A contact force in a linear-plus-quartic potential

(a) A particle on the line has H = −d²/dx² − 4δ(x) + V with V = x⁴/4 − 4|x| (ħ²/2m = 1). Enclose its lowest energy E₀.
(b) As in (a), with V = 2x⁴ − 4|x|.
(c) As in (a), with V = 4x⁴ − 4|x|.

Bounds are rounded outwards (lower ones down, upper ones up). Gaps and percentages come from the rounded numbers as printed.

(a) The ground state is even, so work on x > 0. The energy is ∫(ψ′² + Vψ²) − 2ψ(0)². Completing the square with any W gives ∫((ψ′ + Wψ)² + Uψ²), with U = V + W′ − W², plus a boundary term. The boundary term is (W(0) − 2)ψ(0)², so W(0) = 2 gives E₀ ≥ inf U.

For W = 2, U = x⁴/4 − 4x − 4, and
  U + 44/5 = x⁴/4 − 4x + 24/5 = (x − 8/5)²(x²/4 + 4x/5 + 93/50) + (3/50)(x − 4/5)² ≥ 0
so E₀ ≥ −44/5 = −8.8.

With W = 2 + ax, inf U is largest near a = −1.12. For W = 2 − x, U = x⁴/4 − 4x − 1 − (x² − 4x + 4), and
  U + 6 = x⁴/4 − x² + 1 = (1/4)(x² − 2)² ≥ 0
so E₀ ≥ −6.

With W = 2 + ax + bx², inf U is largest near a = −1.49 and b = 0.412. For W = 2 − 3x/2 + x²/3, U = x⁴/4 − 4x + 2x/3 − 3/2 − (x⁴/9 − x³ + 43x²/12 − 6x + 4), and
  U + 221/40 = 5x⁴/36 + x³ − 43x²/12 + 8x/3 + 1/40 = x(x − 7/5)²(5x/36 + 25/18) + (1/30)(x − 5/6)² + 1/540 ≥ 0
so E₀ ≥ −221/40 > −5.53.

Upper bound. In this form of the energy a trial state needs no condition at 0. Take ψ = φ = e^(−3x/2), so that ψ′/φ = −3/2. Averaging over the normalized φ², ⟨xⁿ⁺¹⟩/⟨xⁿ⟩ = (n + 1)/3, so ⟨x⟩ = 1/3 and ⟨x⁴⟩ = 8/27. Then
  kinetic = 9/4
  potential = ⟨x⁴/4 − 4x⟩ = 2/27 − 4/3 = −34/27
Also ψ(0)²/∫φ² = 3, so E₀ ≤ (9/4 − 34/27 − 6) = −541/108 < −5.00.

So −5.53 ≤ E₀ ≤ −5.00, a gap of 15% of the height above the sum of min V and the bare contact level (3.64). Numerically (uncertified) E₀ ≈ −5.122. On the same scale the lower bounds −8.80, −6.00 and −5.53 miss it by 101%, 24% and 11%, and the upper by 3.4%.

(b) The boundary term is (W(0) − 2)ψ(0)², so W(0) = 2 gives E₀ ≥ inf U.

For W = 2, U = 2x⁴ − 4x − 4, and
  U + 32/5 = 2x⁴ − 4x + 12/5 = 2(x² − 5/8)² + (5/2)(x − 4/5)² + 3/160 ≥ 0
so E₀ ≥ −32/5 = −6.4.

With W = 2 + ax, inf U is largest near a = −1.09. For W = 2 − 11x/10, U = 2x⁴ − 4x − 11/10 − (121x²/100 − 22x/5 + 4), and
  U + 41/8 = 2x⁴ − 121x²/100 + 2x/5 + 1/40 = (x − 1/2)²(2x² + 2x + 1/10) + 19x²/100 ≥ 0
so E₀ ≥ −41/8 = −5.125.

With W = 2 + ax + bx², inf U is largest near a = −1.02 and b = 0.604. For W = 2 − x + x²/2, U = 2x⁴ − 4x + x − 1 − (x⁴/4 − x³ + 3x² − 4x + 4), and
  U + 126/25 = 7x⁴/4 + x³ − 3x² + x + 1/25 = x(x − 3/5)²(7x/4 + 31/10) + (9/100)(x − 2/3)² + x/250 ≥ 0
so E₀ ≥ −126/25 = −5.04.

Upper bound. Take ψ = φ = e^(−2x), so that ψ′/φ = −2. Averaging over the normalized φ², ⟨xⁿ⁺¹⟩/⟨xⁿ⟩ = (n + 1)/4, so ⟨x⟩ = 1/4 and ⟨x⁴⟩ = 3/32. Then
  kinetic = 4
  potential = ⟨2x⁴ − 4x⟩ = 3/16 − 1
Also ψ(0)²/∫φ² = 4, so E₀ ≤ (4 − 13/16 − 8) = −77/16 < −4.812.

So −5.040 ≤ E₀ ≤ −4.812, a gap of 15% of the height above the sum of min V and the bare contact level (1.51). Numerically (uncertified) E₀ ≈ −4.8673. On the same scale the lower bounds −6.400, −5.125 and −5.040 miss it by 102%, 17% and 11%, and the upper by 3.7%.

(c) The boundary term is (W(0) − 2)ψ(0)², so W(0) = 2 gives E₀ ≥ inf U.

For W = 2, U = 4x⁴ − 4x − 4, and
  U + 589/100 = 4x⁴ − 4x + 189/100 = 4(x² − 2/5)² + (16/5)(x − 5/8)² ≥ 0
so E₀ ≥ −589/100 = −5.89.

With W = 2 + ax, inf U is largest near a = −1.06. For W = 2 − x, U = 4x⁴ − 4x − 1 − (x² − 4x + 4), and
  U + 81/16 = 4x⁴ − x² + 1/16 = 4(x² − 1/8)² ≥ 0
so E₀ ≥ −81/16 > −5.063.

With W = 2 + ax + bx², inf U is largest near a = −0.901 and b = 0.986. For W = 2 − 11x/12 + 13x²/12, U = 4x⁴ − 4x + 13x/6 − 11/12 − (169x⁴/144 − 143x³/72 + 745x²/144 − 11x/3 + 4), and
  U + 74/15 = (x − 3/5)²(407x²/144 + 425x/81 + 5/108) + 53x³/405 + 53x²/900 ≥ 0
so E₀ ≥ −74/15 > −4.934.

Upper bound. Take ψ = (1 + 4x/3)φ with φ = e^(−3x), so that ψ′/φ = −4x − 5/3. Averaging over the normalized φ², ⟨xⁿ⁺¹⟩/⟨xⁿ⟩ = (n + 1)/6, so ⟨x⟩ = 1/6, ⟨x²⟩ = 1/18, ⟨x³⟩ = 1/36, ⟨x⁴⟩ = 1/54, ⟨x⁵⟩ = 5/324 and ⟨x⁶⟩ = 5/324. Then
  norm = ⟨16x²/9 + 8x/3 + 1⟩ = 8/81 + 4/9 + 1 = 125/81
  kinetic = ⟨16x² + 40x/3 + 25/9⟩ = 8/9 + 20/9 + 25/9 = 53/9
  potential = ⟨64x⁶/9 + 32x⁵/3 + 4x⁴ − 64x³/9 − 32x²/3 − 4x⟩ = 80/729 + 40/243 + 2/27 − 16/81 − 16/27 − 2/3 = −808/729
Also ψ(0)²/∫φ² = 6, so E₀ ≤ (53/9 − 808/729 − 12)/(125/81) = −5263/1125 < −4.678.

Take ψ = (1 + 2x + 10x²/3)φ with φ = e^(−4x), so that ψ′/φ = −40x²/3 − 4x/3 − 2. Averaging over the normalized φ², ⟨xⁿ⁺¹⟩/⟨xⁿ⟩ = (n + 1)/8, so ⟨x⟩ = 1/8, ⟨x²⟩ = 1/32, ⟨x³⟩ = 3/256, ⟨x⁴⟩ = 3/512, ⟨x⁵⟩ = 15/4096, ⟨x⁶⟩ = 45/16384, ⟨x⁷⟩ = 315/131072 and ⟨x⁸⟩ = 315/131072. Then
  norm = ⟨100x⁴/9 + 40x³/3 + 32x²/3 + 4x + 1⟩ = 25/384 + 5/32 + 1/3 + 1/2 + 1 = 263/128
  kinetic = ⟨1600x⁴/9 + 320x³/9 + 496x²/9 + 16x/3 + 4⟩ = 25/24 + 5/12 + 31/18 + 2/3 + 4 = 565/72
  potential = ⟨400x⁸/9 + 160x⁷/3 + 128x⁶/3 − 256x⁵/9 − 148x⁴/3 − 128x³/3 − 16x² − 4x⟩ = 875/8192 + 525/4096 + 15/128 − 5/48 − 37/128 − 1/2 − 1/2 − 1/2 = −37873/24576
Also ψ(0)²/∫φ² = 8, so E₀ ≤ (565/72 − 37873/24576 − 16)/(263/128) < −4.717.

So −4.934 ≤ E₀ ≤ −4.717, a gap of 19% of the height above the sum of min V and the bare contact level (1.15). Numerically (uncertified) E₀ ≈ −4.7400. On the same scale the lower bounds −5.890, −5.063 and −4.934 miss it by 100%, 28% and 17%, and the upper bounds −4.678 and −4.717 by 5.4% and 2.0%.